Cluster expansion of a lattice gas on the fcc lattice: how to share the energy among clusters

The infinite fcc lattice consists of the integer points (x, y, z) with x + y + z even, with metric R² = x² + y² + z². Each site has an occupation n = 0 or 1, and H = Σ V nᵢnⱼ + Σ W nᵢnⱼnₖ − Σ μ nᵢ, counting each pair once, with couplings labelled by symmetry class. W acts on every image of the equilateral triangle (0,0,0), (1,1,0), (1,0,1) (8 per site).

class | R² | example | pairs per site
1 | 2 | (0,0,0) to (1,1,0) | 6
2 | 4 | (0,0,0) to (2,0,0) | 3
3 | 6 | (0,0,0) to (2,1,1) | 12

Bound the ground-state energy per site, E₀, for (V₁, V₂, V₃, W, μ) = (3, 2, 1, −1, 36), (6, 2, 2, −1, 42) and (10, 2, 2, −5, 73).

With spatial averages θ = ⟨n⟩, P = ⟨nᵢnⱼ⟩ and T = ⟨nᵢnⱼnₖ⟩, the energy per site is E = 6V₁P₁ + 3V₂P₂ + 12V₃P₃ + 8WT − μθ. If a cluster's energy ε averages to E over its symmetry images, then E₀ ≥ min ε. Equal shares divide each coefficient by the number of such terms in the cluster. Optimized shares, from a linear program, move weight between terms that are congruent under the lattice's symmetries. Consistent marginals also allow differences of congruent products that are not in H, which average to zero too. Every bound is checked exactly on all states. The clusters need not be nested, and a site's letter also stands for its value.

sites | cluster | terms in θ, P₁, P₂, P₃, T | states up to symmetry
6 | a (0,0,0), b (2,0,0), c (1,1,0), d (1,0,1), e (0,1,1), f (2,1,1) | 6, 11, 2, 2, 8 | 21
7 | a (1,0,−1), b (1,−1,0), c (0,0,0), d (2,0,0), e (1,1,0), f (1,0,1), g (0,1,1) | 7, 15, 3, 3, 11 | 40
10 | a (0,0,0), b (1,1,0), c (2,2,0), d (1,0,1), e (0,1,1), f (2,1,1), g (1,2,1), k (2,0,2), l (1,1,2), m (0,2,2) | 10, 24, 3, 12, 20 | 90
13 | a (1,0,−1), b (0,1,−1), c (2,1,−1), d (1,2,−1), e (0,0,0), f (2,0,0), g (1,1,0), k (0,2,0), l (2,2,0), m (1,0,1), o (0,1,1), p (2,1,1), r (1,2,1) | 13, 36, 12, 24, 32 | 288
14 | a (0,0,0), b (2,0,0), c (1,1,0), d (0,2,0), e (2,2,0), f (1,0,1), g (0,1,1), k (2,1,1), l (1,2,1), m (0,0,2), o (2,0,2), p (1,1,2), r (0,2,2), s (2,2,2) | 14, 36, 15, 24, 32 | 554

The 7-site cluster can be checked by hand. The table below lists its states up to symmetry, with their sums of the terms in θ, P₁, P₂, P₃, T, and their energies.
For (3, 2, 1, −1, 36), equal shares for (θ, P₁, P₂, P₃, T) are (−36/7, 6/5, 2, 4, −8/11), which gives ε₁ ≥ −6268/385. Adding −(48/7)g + (169/105)(c + e + f) + (71/105)(a + b + d) + (41/15)(cg + eg + fg) + (2/45)(ce + cf + ef) − (46/45)(ac + ae + bc + bf + de + df) − (11/15)(ab + ad + bd) − (170/99)(ceg + cfg + efg) + (382/495)(ace + bcf + def) + (439/165)cef − (14/495)(abc + ade + bdf) + (43/165)abd − (17/45)(acf + aef + bce + bef + cde + cdf) + (17/45)(abe + abf + acd + adf + bcd + bde) − (53/45)(acef + bcef + cdef) + (53/45)(abcd + abde + abdf), which averages to 0, gives ε₁′ ≥ −187/15.
For (6, 2, 2, −1, 42), equal shares are (−6, 12/5, 2, 8, −8/11), which gives ε₂ ≥ −688/55. Adding −2g + (95/21)(c + e + f) − (27/7)(a + b + d) − (292/105)(cg + eg + fg) − (377/105)(ce + cf + ef) − (19/35)(ac + ae + bc + bf + de + df) + (261/35)(ab + ad + bd) + (872/231)(ceg + cfg + efg) + (89/77)(ace + bcf + def) − (87/77)cef − (349/231)(abc + ade + bdf) − (703/77)abd + (acf + aef + bce + bef + cde + cdf) − (abe + abf + acd + adf + bcd + bde) + (12/7)(acef + bcef + cdef) − (6/7)(abce + abcf + acde + adef + bcdf + bdef) − (10/21)(abcef + acdef + bcdef) + (10/21)(abcde + abcdf + abdef), which averages to 0, gives ε₂′ ≥ −69/7.
For (10, 2, 2, −5, 73), equal shares are (−73/7, 4, 2, 8, −40/11), which gives ε₃ ≥ −2900/77. Adding −(60/7)g + (69/14)(c + e + f) − (29/14)(a + b + d) − (cg + eg + fg) + (7/6)(ce + cf + ef) − (1/12)(ac + ae + bc + bf + de + df) − (23/33)(ceg + cfg + efg) − (35/66)(ace + bcf + def) + (40/11)cef − (56/33)(abc + ade + bdf) + (113/22)abd − (1/2)(acf + aef + bce + bef + cde + cdf) + (1/2)(abe + abf + acd + adf + bcd + bde), which averages to 0, gives ε₃′ ≥ −24.

abcdefg | sums of its terms | 385ε₁ | 45ε₁′ | 55ε₂ | 21ε₂′ | 77ε₃ | 12ε₃′
0000000 | 0, 0, 0, 0, 0 | 0 | 0 | 0 | 0 | 0 | 0
0000001 | 1, 0, 0, 0, 0 | −1980 | −540 | −330 | −168 | −803 | −228
0000010 | 1, 0, 0, 0, 0 | −1980 | −159 | −330 | −31 | −803 | −66
0000011 | 2, 1, 0, 0, 0 | −3498 | −522 | −528 | −207 | −1298 | −258
0000110 | 2, 1, 0, 0, 0 | −3498 | −262 | −528 | −87 | −1298 | −70
0000111 | 3, 3, 0, 0, 1 | −4834 | −558 | −634 | −207 | −1765 | −278
0001000 | 1, 0, 0, 0, 0 | −1980 | −201 | −330 | −207 | −803 | −150
0001001 | 2, 0, 0, 1, 0 | −2420 | −561 | −220 | −207 | −990 | −282
0001010 | 2, 1, 0, 0, 0 | −3498 | −352 | −528 | −199 | −1298 | −169
0001011 | 3, 2, 0, 1, 0 | −3476 | −535 | −286 | −207 | −1177 | −265
0001110 | 3, 3, 0, 0, 1 | −4834 | −445 | −634 | −207 | −1765 | −176
0001111 | 4, 5, 0, 1, 2 | −4630 | −561 | −300 | −159 | −1616 | −288
0010110 | 3, 3, 0, 0, 1 | −4834 | −222 | −634 | −207 | −1765 | −12
0010111 | 4, 6, 0, 0, 4 | −6268 | −561 | −688 | −207 | −2484 | −288
0011000 | 2, 0, 1, 0, 0 | −3190 | −270 | −550 | −196 | −1452 | −192
0011001 | 3, 1, 1, 1, 0 | −3168 | −453 | −308 | −204 | −1331 | −288
0011010 | 3, 2, 1, 0, 0 | −4246 | −382 | −616 | −192 | −1639 | −155
0011011 | 4, 4, 1, 1, 1 | −4042 | −498 | −282 | −144 | −1490 | −267
0011110 | 4, 5, 1, 0, 2 | −5400 | −402 | −630 | −207 | −2078 | −106
0011111 | 5, 8, 1, 1, 5 | −5294 | −561 | −244 | −39 | −2181 | −286
0101000 | 2, 1, 0, 0, 0 | −3498 | −381 | −528 | −207 | −1298 | −252
0101001 | 3, 1, 0, 2, 0 | −2398 | −561 | 22 | −39 | −869 | −288
0101010 | 3, 3, 0, 0, 1 | −4834 | −558 | −634 | −207 | −1765 | −288
0101011 | 4, 4, 0, 2, 1 | −3272 | −561 | 48 | −47 | −1028 | −288
0101100 | 3, 2, 1, 0, 0 | −4246 | −425 | −616 | −178 | −1639 | −241
0101101 | 4, 3, 1, 2, 0 | −2684 | −428 | 66 | −18 | −902 | −241
0101110 | 4, 5, 1, 0, 2 | −5400 | −561 | −630 | −191 | −2078 | −271
0101111 | 5, 7, 1, 2, 3 | −3656 | −497 | 144 | 25 | −1313 | −287
0111100 | 4, 4, 2, 0, 0 | −4532 | −447 | −572 | −132 | −1672 | −180
0111101 | 5, 6, 2, 2, 1 | −2788 | −383 | 202 | 84 | −907 | −196
0111110 | 5, 8, 2, 0, 4 | −5784 | −561 | −534 | −135 | −2363 | −204
0111111 | 6, 11, 2, 2, 7 | −4138 | −540 | 292 | 201 | −1850 | −288
1101000 | 3, 3, 0, 0, 1 | −4834 | −561 | −634 | −207 | −1765 | −288
1101001 | 4, 3, 0, 3, 1 | −2194 | −561 | 356 | 129 | −720 | −228
1101010 | 4, 5, 1, 0, 2 | −5400 | −561 | −630 | −207 | −2078 | −288
1101011 | 5, 6, 1, 3, 2 | −2298 | −384 | 492 | 121 | −725 | −192
1101110 | 5, 8, 2, 0, 4 | −5784 | −537 | −534 | −207 | −2363 | −288
1101111 | 6, 10, 2, 3, 5 | −2500 | −293 | 680 | 177 | −982 | −208
1111110 | 6, 12, 3, 0, 8 | −6266 | −561 | −386 | −168 | −2900 | −288
1111111 | 7, 15, 3, 3, 11 | −3080 | −360 | 880 | 336 | −1771 | −276

For (3, 2, 1, −1, 36), take particles only where x + y − z ≡ 0 mod 4 (2-site cell, L1₁ order). Its moments (θ, P₁, P₂, P₃, T) are (1/2, 1/4, 0, 1/4, 1/8), so E₀ ≤ −23/2. The table gives a lowest state of each cluster under equal shares, and its lower bounds. Gaps, in brackets, are relative to the ordering energy (a uniformly random configuration’s energy minus this one’s), −10 + 23/2 = 3/2. An entry “same” repeats the bound to its left.

sites | lowest state | equal | optimized | marginals
6 | 011101 | −200/11 (445%) | −13 (100%) | same
7 | 0010111 | −6268/385 (319%) | −38/3 (78%) | −187/15 (64%)
10 | 1010000111 | −29/2 (200%) | −187/15 (64%) | same
13 | 0011101011100 | −161/13 (59%) | −23/2 | same
14 | 11011000011011 | −552/35 (285%) | −12 (33%) | same

So E₀ = −23/2. On 6 sites equal shares pick 011101, which, averaged over the cluster's symmetries, gives ⟨c⟩ = 1 but ⟨a⟩ = 1/2, although these are congruent. On 7 sites optimized shares still allow 0001111 (1/3), 0010111 (1/9), 0101001 (1/9), 0101010 (2/9), 1101010 (1/9) and 1111110 (1/9), which give ⟨abcd⟩ = 4/27 but ⟨acef⟩ = 1/9.

For (6, 2, 2, −1, 42), take particles only at (0,0,0), (1,0,1), (1,0,3), with periods (2,2,0), (2,0,2), (0,2,2) (8-site cell, space group I4/mmm). Its moments are (3/8, 1/12, 1/4, 1/12, 0), so E₀ ≤ −37/4. Gaps, in brackets, are relative to the ordering energy, −11/2 + 37/4 = 15/4.

sites | lowest state | equal | optimized | marginals
6 | 011101 | −136/11 (83%) | −127/11 (61%) | same
7 | 0010111 | −688/55 (87%) | −329/33 (19%) | −69/7 (16%)
10 | 1010000101 | −84/5 (201%) | −69/7 (16%) | same
13 | 0000110110000 | −142/13 (45%) | −218/23 (6.1%) | −272/29 (3.4%)
14 | 11011000011011 | −96/5 (265%) | −19/2 (6.7%) | −772/83 (1.4%)

So −772/83 ≤ E₀ ≤ −37/4.

For (10, 2, 2, −5, 73), take vacancies only where z ≡ 0 mod 3 (3-site cell, space group I4/mmm). Its moments are (2/3, 4/9, 5/9, 1/3, 1/3), so E₀ ≤ −24. Gaps, in brackets, are relative to the ordering energy, −19 + 24 = 5.

sites | lowest state | equal | optimized | marginals
6 | 011101 | −1186/33 (239%) | −126/5 (24%) | same
7 | 1111110 | −2900/77 (273%) | −217/9 (2.2%) | −24
10 | 1010000101 | −146/5 (104%) | −24 | same
13 | 0000111111111 | −1022/39 (44%) | −24 | same
14 | 11011000011011 | −1292/35 (258%) | −24 | same

So E₀ = −24. On 6 sites equal shares pick 011101, which gives ⟨cd⟩ = 1 but ⟨ac⟩ = 1/2. On 7 sites optimized shares still allow 0001111 (1/3), 0010111 (1/9), 0101001 (1/9), 0101010 (2/9), 1101010 (1/9) and 1111110 (1/9), which give ⟨abe⟩ = 4/27 but ⟨acf⟩ = 1/9.

The linear programs for the two largest clusters took 0.1 s on 13 sites and 0.2 s on 14 sites.